The 3dπ level of FBe¹²⁺ at R = 3 bohr

An electron in ℝ³ has H = −½Δ − 9/r_A − 4/r_B in atomic units, with A and B fixed 3 apart. In ξ = (r_A+r_B)/3 and η = (r_B−r_A)/3, 3dπ has axial angular momentum m = 1, no node in ξ and one node in η. We enclose the 3dπ eigenvalue E.

Bounds are rounded outwards (lower ones down, upper ones up). Gaps and percentages come from the printed numbers, unless stated otherwise.

At R = 0 the level is the 3d state of charge 13, at −169/18. 2pπ and 3dπ never cross, so at large R they end at −81/8 (n = 2 on A) and −9/2 (n = 3 on A), 3dπ with parabolic numbers n₁ = 0, n₂ = 1. The multipole series −9/2 − 4/R − 2/R² + 4/(9R³) estimates −6.039, without proof.

With E = −(2/9)p², 2r_Ar_B(H−E) splits into
X = −∂(ξ²−1)∂ + 1/(ξ²−1) + p²(ξ²−1) − 39ξ on ξ > 1 and Y = −∂(1−η²)∂ + 1/(1−η²) + p²(1−η²) − 15η on |η| < 1.
Let α be X's lowest eigenvalue, and β Y's second. Both grow with p, and they cancel at the p of 3dπ. So any p and λ with α ≥ λ ≥ −β prove E ≥ −(2/9)p², and the reverse inequalities prove the reverse.

For a lower bound take p = 5.25 and λ = −24, and put ν = 39/2p = 26/7 and x = 10.5(ξ−1). Expand in Laguerre functions, f = √x e^(−x/2) Σ cₖLₖ⁽¹⁾(x), whose squared norms go as the binomials C(k+1,1). X is the diagonal 21(k+1) − ν(ν−1) − 39, plus D†D with D = x d/dx + x/2 − 19/7, minus 5.25/(x+21). D†D is a sum of squares that link neighbouring k. The last term is −1/4 plus more squares, since f²x/(x+21) is the minimum of (f−d)² + xd²/21 over a second series d with coefficients dₖ. Dropping the squares that reach k ≥ 2 can only lower X + 24. It leaves a diagonal tail ≥ 37.6 and this form, exact in the proof and rounded here:
−4.332c₀² + 33.34c₁² + (2.214c₀ + 2c₁)² + 0.25(c₀ − d₀)² + 0.5(c₁ − d₁)² + 0.02381(d₀ − d₁)².
Gaussian elimination, here and below on the exact form, gives the pivots 0.274 (d₀), 0.593 (c₀), 0.521 (d₁), 4.55 (c₁). Each negative one counts an eigenvalue under λ, and with no negative pivot, α ≥ −24.

On series Σ (2l+1)uₗPₗ⁽¹⁾(η) of associated Legendre functions, Y − 24 has the form Σ C(l+1,2)[(2l+1)(l²+l−39)uₗ² + 15(l+2)(uₗ−uₗ₊₁)² + 27.5625(l+2)(l+3)(uₗ−uₗ₊₂)²/(2l+3)]. Dropping the squares that reach l ≥ 10 leaves a tail ≥ 71 and this symmetric 9×9 band matrix:
l | diagonal | to l+1 | to l+2 | pivot
1 | 0.15 | −45 | −66.15 | 0.150
2 | −33.75 | −180 | −236.3 | −13534
3 | 113.4 | −450 | −551.3 | 571
4 | 928.6 | −900 | −1052 | 915
5 | 3322 | −1575 | −1781 | 1704
6 | 8745 | −2520 | −2778 | 3187
7 | 19307 | −3780 | −4086 | 8414
8 | 32154 | −5400 | – | 21233
9 | 53091 | – | – | 46851
With one negative pivot, β ≥ 24 and E ≥ −(2/9)(5.25)² ≥ −6.13.

For an upper bound keep every square, but set the coefficients with k ≥ 2 or l ≥ 10 to zero, which can only raise α and β. At p = 5.2, λ = −24 and ν = 15/4, X + 24 gives
−4.763c₀² + 32.08c₁² + (2.25c₀ + 2c₁)² + 2(1.25c₁)² + 0.25(c₀ − d₀)² + 0.5(c₁ − d₁)² + 0.02404(d₀ − d₁)² + 0.07212d₁²,
which is about −2.1 at (d₀, c₀, d₁, c₁) = (4, 6, 0, −1), so α < −24. Y − 24 gives Σ C(l+1,2)[(2l+1)(l²+l−39)uₗ² + 15(l+2)(uₗ−uₗ₊₁)² + 27.04(l+2)(l+3)(uₗ−uₗ₊₂)²/(2l+3)]:
l | diagonal | to l+1 | to l+2 | pivot
1 | −1.104 | −45 | −64.90 | −1.10
2 | −38.23 | −180 | −231.8 | 1796
3 | 101.7 | −450 | −540.8 | 533
4 | 904.2 | −900 | −1032 | 842
5 | 3278 | −1575 | −1747 | 1459
6 | 8672 | −2520 | −2726 | 1865
7 | 19195 | −3780 | −4008 | −1724
8 | 37737 | −5400 | – | 123516
9 | 68087 | – | – | 72926
With 2 negative pivots, β < 24 and E < −6.00.

Keeping N Laguerre and L Legendre terms, and tuning p, gives these bounds on E. The spreads are the distances between the two bounds on α, and on β, at the true p.
N | L | α spread | β spread | lower | upper | gap/(−E) | time
0 | 0 | – | – | −33.6 | none | – | 6 ms
2 | 3 | 0.04 | 25 | −18.4 | −5.1 | 219% | 8 ms
2 | 5 | 0.04 | 7 | −7.24 | −5.81 | 24% | 7 ms
2 | 7 | 0.04 | 1 | −6.27 | −6.04 | 3.8% | 8 ms
2 | 9 | 0.04 | 0.02 | −6.075 | −6.063 | 0.20% | 7 ms
3 | 11 | 7×10⁻⁶ | 0.0001 | −6.064939 | −6.064910 | 0.00048% | 8 ms
3 | 13 | 7×10⁻⁶ | 5×10⁻⁷ | −6.0649136 | −6.0649122 | 2.3×10⁻⁵% | 9 ms
4 | 13 | 9×10⁻⁹ | 5×10⁻⁷ | −6.064912521 | −6.064912432 | 1.5×10⁻⁶% | 9 ms
The first row, with no squares, solves 4p + 19.5/p − 380.25/p² = 48.25. With long cuts but one whole group of squares omitted, the bound is −18.5 without p²(1−η²) (205% too low), −12.3 without 15(1−η) (103% too low), −6.78 without D†D (12% too low) and −6.0697 without the differences of the dₖ (0.079% too low). The estimate −6.039 was 0.43% too high.

Uncertified, the eigenfunctions of X and Y for 3dπ have ⟨ξ⟩ = 1.239, ⟨ξ²⟩ = 1.563, ⟨η⟩ = 0.490 and ⟨η²⟩ = 0.356. So ⟨1/r_A⟩ = (2/3)(1.239 + 0.490)/(1.563 − 0.356) = 0.955, ⟨1/r_B⟩ = (2/3)(1.239 − 0.490)/(1.563 − 0.356) = 0.414. Their unrounded values give ⟨−½Δ⟩ = 4.19 and, by the virial theorem, dE/dR = 0.63.

Stretching FBe¹²⁺ in 3dπ, cuts that reach a gap of 0.01% before rounding give:
R | p | N | L | E
1.5 | 3.0 | 3 | 8 | [−7.9675, −7.9673]
3 | 5.2 | 3 | 10 | [−6.0653, −6.0648]
5 | 8.2 | 3 | 13 | [−5.3782, −5.3779]
8 | 13 | 3 | 16 | [−5.0308, −5.0305]
12 | 19 | 2 | 20 | [−4.8474, −4.8469]
25 | 38 | 2 | 28 | [−4.6634, −4.6631]